Cutting the dianion of nonacene into fragments: lower bounds in the Hubbard model

The neutral parent is C₃₈H₂₂, with the SMILES c1ccc2cc3cc4cc5cc6cc7cc8cc9ccccc9cc8cc7cc6cc5cc4cc3cc2c1. Its 38 carbons, numbered in that order, have one π orbital each, and the 46 bonds are 1–2–…–38, 1–38, 4–37, 6–35, 8–33, 10–31, 12–29, 14–27, 16–25 and 18–23. The Hamiltonian is H = −t Σ hᵢⱼ + U Σ nᵢ↑nᵢ↓, where hᵢⱼ = Σσ (c†ᵢσ cⱼσ + h.c.) hops along a bond. Here t = 1 and U = 8, so energies are in units of t.

We bound E₀, the lowest energy of this finite lattice model with 40 π electrons, using interacting pieces of at most six atoms.

Bounds are rounded outwards (lower ones down, upper ones up). Gaps and percentages come from the printed numbers.

From above, the best determinant found, with Sᶻ = 1, gives 2.776 and a matrix-product state of bond dimension 300 gives E₀ ≤ −1.950, with a hopping energy of −29.8. For a lower bound, put xᵢ = nᵢ − 1 and qᵢ = xᵢ²/2. Since Σxᵢ = 2, the on-site terms equal 8Σqᵢ + 8, and any multiple μ(Σxᵢ − 2) can be subtracted. If H is cut into pieces, E₀ is at least the sum of their lowest eigenvalues, each taken over all electron numbers N and spins S (Anderson's bound).

Start with the hexagons. Each term is shared equally among those of the nine pieces that contain it. Here μ = 2.4, which leaves a constant of 12.8. Like pieces share a row.

piece | how many | N, S | energy ≥
−(h₁₂ + h₁,₃₈ + h₂₃ + h₃₄ + h₃₇,₃₈) − 0.5h₄,₃₇ + 8(q₁ + q₂ + q₃ + q₃₈) + 4(q₄ + q₃₇) − 2.4(x₁ + x₂ + x₃ + x₃₈) − 1.2(x₄ + x₃₇) | 2 | 6, 0 | −2.174
−(h₄₅ + h₅₆ + h₃₅,₃₆ + h₃₆,₃₇) − 0.5(h₄,₃₇ + h₆,₃₅) + 4(q₄ + q₆ + q₃₅ + q₃₇) + 8(q₅ + q₃₆) − 1.2(x₄ + x₆ + x₃₅ + x₃₇) − 2.4(x₅ + x₃₆) | 7 | 7, 1/2 | −2.232

So E₀ ≥ 12.8 − 2×2.174 − 7×2.232 = −7.172. The pieces' ground states disagree: ⟨h₄,₃₇⟩ is 0.43 in {1, 2, 3, 4, 37, 38} but 0.57 in {4, 5, 6, 35, 36, 37} (the symmetry-averaged trial state has 0.58), and ⟨q₄⟩ is 0.056 in {1, 2, 3, 4, 37, 38} but 0.131 in {4, 5, 6, 35, 36, 37} (the trial state has 0.071). Moving a little of a term to the piece where it contributes the higher energy raises the sum.

The next table tunes the shares, then adds a free-electron piece that spans the whole graph (its minimum is −Σ|one-electron levels|), and then lets overlapping pieces trade terms Sᵢ·Sⱼ, xᵢxⱼ and longer hops that cancel in the sum. Each entry has its own tuned μ.

pieces | how many | atoms in each | equal | tuned | free piece | trades | gap/hopping energy | seconds
bonds | 46 | 2 | −28.71 | −28.44 | −23.65 | −23.65 | 73% | 1.1
stars (an atom and its neighbours) | 38 | 3–4 | −11.03 | −7.83 | −7.83 | −7.62 | 19% | 1.7
connected triples | 70 | 3 | −14.33 | −12.14 | −12.14 | −12.12 | 34% | 4.0
hexagons | 9 | 6 | −7.05 | −6.98 | −6.98 | −6.97 | 17% | 9.0
connected sets of four | 118 | 4 | −12.68 | −7.39 | −7.39 | −6.88 | 17% | 32
bonds with all their neighbours | 46 | 4–6 | −9.66 | −6.03 | −6.03 | −5.62 | 12% | 38

For the bonds with all their neighbours, the three steps remove 47%, 0% and 5% of the equal shares' gap. The connected sets of four end above the hexagons, although the latter have up to six atoms.

Here is a whole certificate on the hexagons, with the shares from the column “tuned” rounded. Here μ = 2.4, which leaves a constant of 12.8. Copies are images under the symmetries of H. A piece's slack is its mean in the symmetry-averaged trial state less its bound.

piece | copies | N, S | energy ≥ | slack
−(h₁₂ + h₁,₃₈ + h₂₃ + h₃₄ + h₃₇,₃₈) − 0.6h₄,₃₇ + 8(q₁ + q₂ + q₃ + q₃₈) + 4(q₄ + q₃₇) − 2.4(x₁ + x₂ + x₃ + x₃₈) − 1.5(x₄ + x₃₇) | 2 | 7, 1/2 | −2.218 | 0.374
−(h₄₅ + h₅₆ + h₃₅,₃₆ + h₃₆,₃₇) − 0.4h₄,₃₇ − 0.5h₆,₃₅ + 4(q₄ + q₃₇) + 8(q₅ + q₃₆) + 3.8(q₆ + q₃₅) − 0.9(x₄ + x₃₇) − 2.4(x₅ + x₃₆) − 1.3(x₆ + x₃₅) | 2 | 7, 1/2 | −2.211 | 0.632
−(h₆₇ + h₇₈ + h₃₃,₃₄ + h₃₄,₃₅) − 0.5(h₆,₃₅ + h₈,₃₃) + 4.2(q₆ + q₃₅) + 8(q₇ + q₃₄) + 3.9(q₈ + q₃₃) − 1.1(x₆ + x₃₅) − 2.4(x₇ + x₃₄) − 1.3(x₈ + x₃₃) | 2 | 7, 1/2 | −2.224 | 0.636
−(h₈₉ + h₉,₁₀ + h₃₁,₃₂ + h₃₂,₃₃) − 0.5(h₈,₃₃ + h₁₀,₃₁) + 4.1(q₈ + q₃₃) + 8(q₉ + q₃₂) + 4(q₁₀ + q₃₁) − 1.1(x₈ + x₃₃) − 2.4(x₉ + x₃₂) − 1.2(x₁₀ + x₃₁) | 2 | 6, 0 | −2.198 | 0.631
−(h₁₀,₁₁ + h₁₁,₁₂ + h₂₉,₃₀ + h₃₀,₃₁) − 0.5(h₁₀,₃₁ + h₁₂,₂₉) + 4(q₁₀ + q₁₂ + q₂₉ + q₃₁) + 8(q₁₁ + q₃₀) − 1.2(x₁₀ + x₁₂ + x₂₉ + x₃₁) − 2.4(x₁₁ + x₃₀) | 1 | 7, 1/2 | −2.232 | 0.637

So E₀ ≥ 12.8 − 2×2.218 − 2×2.211 − 2×2.224 − 2×2.198 − 2.232 = −7.134. The slacks of all copies add up to 5.183, which is this certificate's gap up to rounding, and 25% of that lies in the piece on {6, 7, 8, 33, 34, 35} and its image. The best entry in the table of all the cuts gives −5.62 ≤ E₀ ≤ −1.950.